Three-index conditions on a few orbitals: triplet CNP with C–N at 2.4 Å, (10e, 9o)

The model geometry, chosen for the triplet, is linear, with these bond lengths in Å: C–N 1.19; P–N 1.67. From there C–N is set to 2.4 Å, the pieces moving rigidly. H is the Coulomb Hamiltonian of 10 electrons in the 9 natural orbitals of a ³A₂ CASSCF/def2-SVP solution, with 9 inner orbitals (7 a₁, 1 b₁, 1 b₂) kept full. This finite model is defined by its integrals in double precision, and its lower bounds say nothing about the continuum.

Orbitals (C2v labels; main atomic weights):
1 (a₁): σ on N; N 2s 60%, N 2p 20%
2 (a₁): C 2sσ
3 (b₁), 4 (b₂): π(P–N); N 2p 52%, P 3p 47%
5 (b₁), 6 (b₂): C 2pπ
7 (b₁), 8 (b₂): π*(P–N); P 3p 52%, N 2p 47%
9 (a₁): C 2pσ

The determinant Φ with occupations |222211000⟩ and unpaired spins up lies at −432.5721 hartree. E is H's lowest triplet eigenvalue, in millihartree (mEh) from there, and −E will be called the correlation energy. On which orbitals must T1 and T2′ be imposed to mend the DQG lower bound?

Energy bounds are rounded outwards (lower ones down, upper ones up). The gaps and percentages that follow come from the printed numbers.

⟨H⟩ is linear in the one- and two-electron density matrices (the moments), so its minimum under conditions that every state obeys is a lower bound, here certified in interval arithmetic. The minimizing moments are called the optimum. With annihilators a, occupations n = a†a and their total N, ⟨B†B⟩ ≥ 0 for any linear combination B of monomials aa (D), a†a† (Q) or a†a (G). For aaa (T1) or a†aa (T2), the three-electron terms cancel in ⟨B†B + BB†⟩ ≥ 0. T2′ is ⟨B†B + CC†⟩ ≥ 0, where C is of type a†aa and B adds single annihilators to it. With S_z = S = 1, the sum rules are ⟨X(N↑ − 6)⟩ = ⟨X(N↓ − 4)⟩ = ⟨XS₊⟩ = 0 for X = 1 or a†a.

Full CI (1,902 ³A₂ functions) gives a state Ψ with the leading weights |222211000⟩ 0.832, |220211200⟩ 0.042, |222011020⟩ 0.042, |221111110⟩ 0.040, |202211002⟩ 0.017, |220011220⟩ 0.0096 and occupations 1.988, 1.956, 1.848, 1.848, 1.000, 1.000, 0.157, 0.157, 0.046. Ψ proves E ≤ −143.57 and is numerically exact, so a lower bound's gap to that is its own slack. DQG gives E ≥ −157.33 in 1.1 s, a gap of 13.76 mEh, or 9.6% of the correlation energy.

Restricted to k orbitals, T1 and T2′ are matrices with one row for each operator, or C(2k,3) + 2k C(2k,2) + 2k rows. The DQG optimum, with (uncertified) occupations 1.975, 1.948, 1.831, 1.831, 0.995, 0.995, 0.187, 0.187, 0.051, violates them by over 10⁻⁵ on 19 of the 36 pairs, 77 of the 84 triples and 126 of the 126 quadruples of orbitals. An eigenvalue is the least value of a condition's mean square over B with coefficients of norm 1. Each line below adds the conditions on one of the most violated sets to DQG, or on all sets of a size at once, as separate matrices.
orbitals | rows | lowest eigenvalue | E ≥ | DQG gap closed
{3,8} | 32 | −0.017 | −157.06 | 2.0%
{4,7} | 32 | −0.017 | −157.06 | 2.0%
{3,4,7} | 116 | −0.017 | −156.94 | 2.8%
{3,4,8} | 116 | −0.017 | −156.94 | 2.8%
{3,7,8} | 116 | −0.017 | −156.99 | 2.5%
{3,4,7,8} | 288 | −0.024 | −154.70 | 19%
{3,4,5,7} | 288 | −0.018 | −156.91 | 3.1%
{3,4,6,8} | 288 | −0.018 | −156.91 | 3.1%
{3,4,5,8} | 288 | −0.018 | −156.92 | 3.0%
all pairs | 1152 | – | −156.57 | 5.5%

Now grow the best of those quadruples, 3, 4 [π(P–N)] and 7, 8 [π*(P–N)], by adding each time the orbital that exposes the lowest eigenvalue. The DQG optimum violates T1 on the set. Take B₁ = a₈↓a₇↑a₄↓ and B₂ = a₈↓a₇↓a₄↑ (braces are anticommutators).
rounded mean of | Ψ | DQG
{B₁†, B₁} = n₄↓n₇↑n₈↓ + (1−n₄↓)(1−n₇↑)(1−n₈↓) = 1 − n₄↓ − n₇↑ − n₈↓ + n₄↓n₇↑ + n₄↓n₈↓ + n₇↑n₈↓ | 0.009 | 0.007
{B₂†, B₂} = n₄↑n₇↓n₈↓ + (1−n₄↑)(1−n₇↓)(1−n₈↓) | 0.006 | 0.006
{B₁†, B₂} = [n₈↓ + (1−n₈↓)]a†₄↓a†₇↑a₇↓a₄↑ = a†₄↓a†₇↑a₇↓a₄↑ | 0.007 | 0.014
In the last column the cross term's size exceeds the Cauchy–Schwarz limit √(0.007×0.006) = 0.006. For B = B₁ − B₂, ⟨B†B + BB†⟩ = 0.007 + 0.006 − 2×0.014 = −0.015, against 0.001 in Ψ.
The DQG optimum violates T2′ on the set. Take B₁ = a†₃↑a₈↑a₄↓ and B₂ = a†₃↓a₈↓a₄↓.
rounded mean of | Ψ | DQG
{B₁†, B₁} = (1−n₃↑)n₄↓n₈↑ + n₃↑(1−n₄↓)(1−n₈↑) = n₃↑ − n₃↑n₄↓ − n₃↑n₈↑ + n₄↓n₈↑ | 0.007 | 0.007
{B₂†, B₂} = (1−n₃↓)n₄↓n₈↓ + n₃↓(1−n₄↓)(1−n₈↓) | 0.011 | 0.003
{B₁†, B₂} = −[n₄↓ + (1−n₄↓)]a†₃↓a†₈↑a₈↓a₃↑ = −a†₃↓a†₈↑a₈↓a₃↑ | −0.007 | −0.014
In the last column the cross term's size exceeds the Cauchy–Schwarz limit √(0.007×0.003) = 0.005. For B = B₁ + B₂, ⟨B†B + BB†⟩ = 0.007 + 0.003 − 2×0.014 = −0.018, against 0.004 in Ψ. With 288 rows on {3,4,7,8} (1.2 s), E ≥ −154.70: 19% of the DQG gap is closed.

Adding orbital 1, 2, 5, 6 or 9 would expose an eigenvalue of −0.0066, −0.0012, −0.0055, −0.0055 or −0.0041, so 1 [σ on N] is next. The previous optimum violates T1 on the enlarged set. Take B₁ = a₄↓a₃↓a₁↑ and B₂ = a₈↓a₇↓a₁↑.
rounded mean of | Ψ | optimum
{B₁†, B₁} = n₁↑n₃↓n₄↓ + (1−n₁↑)(1−n₃↓)(1−n₄↓) = 1 − n₁↑ − n₃↓ − n₄↓ + n₁↑n₃↓ + n₁↑n₄↓ + n₃↓n₄↓ | 0.856 | 0.841
{B₂†, B₂} = n₁↑n₇↓n₈↓ + (1−n₁↑)(1−n₇↓)(1−n₈↓) | 0.013 | 0.003
{B₁†, B₂} = [n₁↑ + (1−n₁↑)]a†₃↓a†₄↓a₈↓a₇↓ = a†₃↓a†₄↓a₈↓a₇↓ | −0.052 | −0.074
In the last column the cross term's size exceeds the Cauchy–Schwarz limit √(0.841×0.003) = 0.050. For B = B₁ + 8B₂, ⟨B†B + BB†⟩ = 0.841 + 64×0.003 − 16×0.074 = −0.151, against 0.856 in Ψ.
The previous optimum violates T2′ on the enlarged set. Take B₁ = a†₇↑a₄↓a₁↑, B₂ = a†₁↓a₈↓a₃↓ and B₃ = a†₃↑a₈↓a₁↑, with {B₁†, B₂} = 0.
rounded mean of | Ψ | optimum
{B₁†, B₁} = n₁↑n₄↓(1−n₇↑) + (1−n₁↑)(1−n₄↓)n₇↑ = n₇↑ + n₁↑n₄↓ − n₁↑n₇↑ − n₄↓n₇↑ | 0.868 | 0.853
{B₂†, B₂} = (1−n₁↓)n₃↓n₈↓ + n₁↓(1−n₃↓)(1−n₈↓) | 0.061 | 0.075
{B₃†, B₃} = n₁↑(1−n₃↑)n₈↓ + (1−n₁↑)n₃↑(1−n₈↓) | 0.027 | 0.020
{B₁†, B₃} = −[n₁↑ + (1−n₁↑)]a†₃↑a†₄↓a₈↓a₇↑ = −a†₃↑a†₄↓a₈↓a₇↑ | 0.120 | 0.133
{B₂†, B₃} = [n₈↓ + (1−n₈↓)]a†₃↑a†₃↓a₁↓a₁↑ = a†₃↑a†₃↓a₁↓a₁↑ | 0.011 | 0.017
For B = B₁ + B₂ − 6B₃, the last column gives ⟨B†B + BB†⟩ = 0.853 + 0.075 + 36×0.020 − 12×0.133 − 12×0.017 = −0.152, against 0.329 in Ψ. With 580 rows on {1,3,4,7,8} (1.3 s), E ≥ −153.02: 31% of the DQG gap is closed.

Adding orbital 2, 5, 6 or 9 would expose an eigenvalue of −0.0048, −0.0064, −0.0064 or −0.0075, so 9 [C 2pσ] is next. The previous optimum violates T1 on the enlarged set. Take B₁ = a₈↓a₈↑a₃↓, B₂ = a₈↓a₇↓a₄↑ and B₃ = a₉↓a₇↓a₁↑, with {B₁†, B₃} = 0.
rounded mean of | Ψ | optimum
{B₁†, B₁} = n₃↓n₈↑n₈↓ + (1−n₃↓)(1−n₈↑)(1−n₈↓) = 1 − n₃↓ − n₈↑ − n₈↓ + n₃↓n₈↑ + n₃↓n₈↓ + n₈↑n₈↓ | 0.0899 | 0.0959
{B₂†, B₂} = n₄↑n₇↓n₈↓ + (1−n₄↑)(1−n₇↓)(1−n₈↓) | 0.0061 | 0.0108
{B₃†, B₃} = n₁↑n₇↓n₉↓ + (1−n₁↑)(1−n₇↓)(1−n₉↓) | 0.0044 | 0.0005
{B₁†, B₂} = [n₈↓ + (1−n₈↓)]a†₃↓a†₈↑a₇↓a₄↑ = a†₃↓a†₈↑a₇↓a₄↑ | −0.0213 | −0.0258
{B₂†, B₃} = [n₇↓ + (1−n₇↓)]a†₄↑a†₈↓a₉↓a₁↑ = a†₄↑a†₈↓a₉↓a₁↑ | 0.0009 | 0.0030
For B = B₁ + 3B₂ − 5B₃, the last column gives ⟨B†B + BB†⟩ = 0.0959 + 9×0.0108 + 25×0.0005 − 6×0.0258 − 30×0.0030 = −0.0392, against 0.1000 in Ψ.
The previous optimum violates T2′ on the enlarged set. Take B₁ = a†₃↑a₇↓a₁↓ and B₂ = a†₁↑a₉↓a₁↓.
rounded mean of | Ψ | optimum
{B₁†, B₁} = n₁↓(1−n₃↑)n₇↓ + (1−n₁↓)n₃↑(1−n₇↓) = n₃↑ − n₁↓n₃↑ + n₁↓n₇↓ − n₃↑n₇↓ | 0.0605 | 0.0581
{B₂†, B₂} = (1−n₁↑)n₁↓n₉↓ + n₁↑(1−n₁↓)(1−n₉↓) | 0.0009 | 0.0005
{B₁†, B₂} = −[n₁↓ + (1−n₁↓)]a†₁↑a†₇↓a₉↓a₃↑ = −a†₁↑a†₇↓a₉↓a₃↑ | −0.0031 | −0.0091
In the last column the cross term's size exceeds the Cauchy–Schwarz limit √(0.0581×0.0005) = 0.0054. For B = B₁ + 5B₂, ⟨B†B + BB†⟩ = 0.0581 + 25×0.0005 − 10×0.0091 = −0.0204, against 0.0520 in Ψ. With 1,024 rows on {1,3,4,7,8,9} (2.0 s), E ≥ −151.72: 41% of the DQG gap is closed.

Adding orbital 2, 5 or 6 would expose an eigenvalue of −0.0098, −0.0065 or −0.0065, so 2 [C 2sσ] is next. With 1,652 rows on {1,2,3,4,7,8,9} (3.9 s), E ≥ −148.47: 64% of the DQG gap is closed.

Adding orbital 5 or 6 would expose an eigenvalue of −0.0041 or −0.0041, so 6 [C 2pπ] is next. With 2,496 rows on {1,2,3,4,6,7,8,9} (9.3 s), E ≥ −147.31: 73% of the DQG gap is closed.

Orbital 5 [C 2pπ] comes last. With 3,588 rows on {1,2,3,4,5,6,7,8,9} (19 s), E ≥ −145.73: 84% of the DQG gap is closed, and 2.16 mEh (1.5% of the correlation energy) is left.

So 7 of the 9 orbitals, with 46% of the rows, bring 76% of what all 9 gain.